Rydberg blockade on a 22-site patch of the maple-leaf lattice, at detuning Δ = 6

22 atoms sit on a triangular grid of spacing 1 (dots are empty):
   .   1   .   .   .
 .   2   3   4   5
   6   7   8   9   .
10  11   .  12  13
  14  15  16  17  18
 .  19  20  21   .
   .   .  22   .   .
A radius of 1.3 blockades 44 pairs. No such pair may be doubly excited. In units of half the Rabi frequency, H = −Σ σˣᵢ − Δk on the allowed configurations, where k counts excited atoms and Δ = 6. Bound the lowest energy E₀.

Bounds, including those on Hψ/ψ, ⟨k⟩ and the cliques' levels, are rounded outwards (lower ones down, upper ones up). Widths come from the printed bounds.

Keeping the blockade only inside the cliques {1,2}, {3,7,8}, {4,5,9}, {6,10,11}, {12,16}, {13,17,18}, {14,15,19}, {20,21,22} enlarges the space, which can only lower the energy. Each clique is then a superatom whose drive grows as √size, with lowest level −(6 + √(36 + 4×3))/2 > −6.465 and −(6 + √(36 + 4×2))/2 > −6.317, so E₀ ≥ −6×6.465 − 2×6.317 = −51.424.

Off-diagonal elements are ≤ 0, so E₀ ≥ min Hψ/ψ for any ψ > 0 (Barta). The N(k) configurations with k excitations leave at most F(k) atoms free to be excited. Take ψ = 2.2ᵏ. Then Hψ/ψ (last column) is lowest for an excited set that leaves the most free:
k | N | such a set | its free atoms | F | −k/2.2 − 6k − 2.2F ≥
0 | 1 | {} | {1…22} | 22 | −48.4
1 | 22 | {1} | {4…22} | 19 | −48.26
2 | 187 | {1,5} | {6,7,8,10…22} | 16 | −48.11
3 | 784 | {1,5,8} | {6,10,11,13…22} | 13 | −47.97
4 | 1728 | {16,18,19,22} | {1…11} | 11 | −50.02
5 | 1994 | {1,7,10,19,22} | {4,5,9,12,13,16,17,18} | 8 | −49.88
6 | 1147 | {1,4,7,10,12,18} | {15,19,20,21,22} | 5 | −49.73
7 | 297 | {1,5,8,13,16,19,22} | {6,10,11} | 3 | −51.79
8 | 25 | {1,4,7,10,12,15,18,21} | {} | 0 | −51.64
So this ψ gives E₀ ≥ −51.79. From above, ψ = 8.5ᵏ weights the rows by N×72.25ᵏ, mostly k = 7 (14.0%) and k = 8 (85.2%). The unrounded weights give ⟨k⟩ ≥ 7.8443, so E₀ ≤ −(6 + 2/8.5)⟨k⟩ ≤ −48.91.

Now let ψ be any function of k. Barta gives E₀ ≥ −51.52 if every ratio r(k) = ψ(k+1)/ψ(k) has F(k)r(k) ≤ 51.52 − 6k − k/r(k−1). Rounding each down:
  r(0) = 51.52/22 → 2.341
  r(1) = (51.52 − 6 − 1/2.341)/19 → 2.373
  r(2) = (51.52 − 12 − 2/2.373)/16 → 2.417
  r(3) = (51.52 − 18 − 3/2.417)/13 → 2.482
  r(4) = (51.52 − 24 − 4/2.482)/11 → 2.355
  r(5) = (51.52 − 30 − 5/2.355)/8 → 2.424
  r(6) = (51.52 − 36 − 6/2.424)/5 → 2.608
  r(7) = (51.52 − 42 − 7/2.608)/3 → 2.278
and finally 51.52 − 48 − 8/2.278 ≈ 0.0081 ≥ 0. This is a tridiagonal eigenproblem with squared off-diagonals (k+1)F(k) = 22, 38, 48, 52, 55, 48, 35, 24. Rayleigh's upper bound replaces F(k) by its mean (k+1)N(k+1)/N(k), giving 22, 2²×187/22 ≈ 34.0, 3²×784/187 ≈ 37.7, 4²×1728/784 ≈ 35.3, 5²×1994/1728 ≈ 28.8, 6²×1147/1994 ≈ 20.7, 7²×297/1147 ≈ 12.7, 8²×25/297 ≈ 5.39.

Barta's and Rayleigh's bounds, each optimized separately, with parameters counted after symmetry and widths relative to the 1.8794 that driving provably gains below −48:
  ψ(k), from the two tridiagonal eigenvalues (8 parameters): [−51.5141, −48.9220], 138%
  a factor per excited atom (22 parameters, 0.2 s): [−50.9322, −49.8364], 58%
  × a function of k (29 parameters, 0.2 s): [−50.7301, −49.8365], 48%
  × a factor per free atom (47 parameters, 1 s): [−50.0013, −49.8695], 7.0%
  × pair factors at distance 2 in the blockade graph (97 parameters, 9 s): [−49.9522, −49.8706], 4.3%
  eigenvector (all 6185 configurations): [−49.8795, −49.8794]

Eigenvectors also give E₀ ≥ −47.9549 at Δ = 5.75 and −51.8096 at 6.25. By concavity in Δ, the ground state's ⟨k⟩ lies between 4(49.8794 − 47.9549) = 7.698 and 4(51.8096 − 49.8794) = 7.7208. So a measurement finds one of the 25 maximum independent sets with probability ≥ ⟨k⟩ − 7 ≥ 0.698 (numerically 0.74).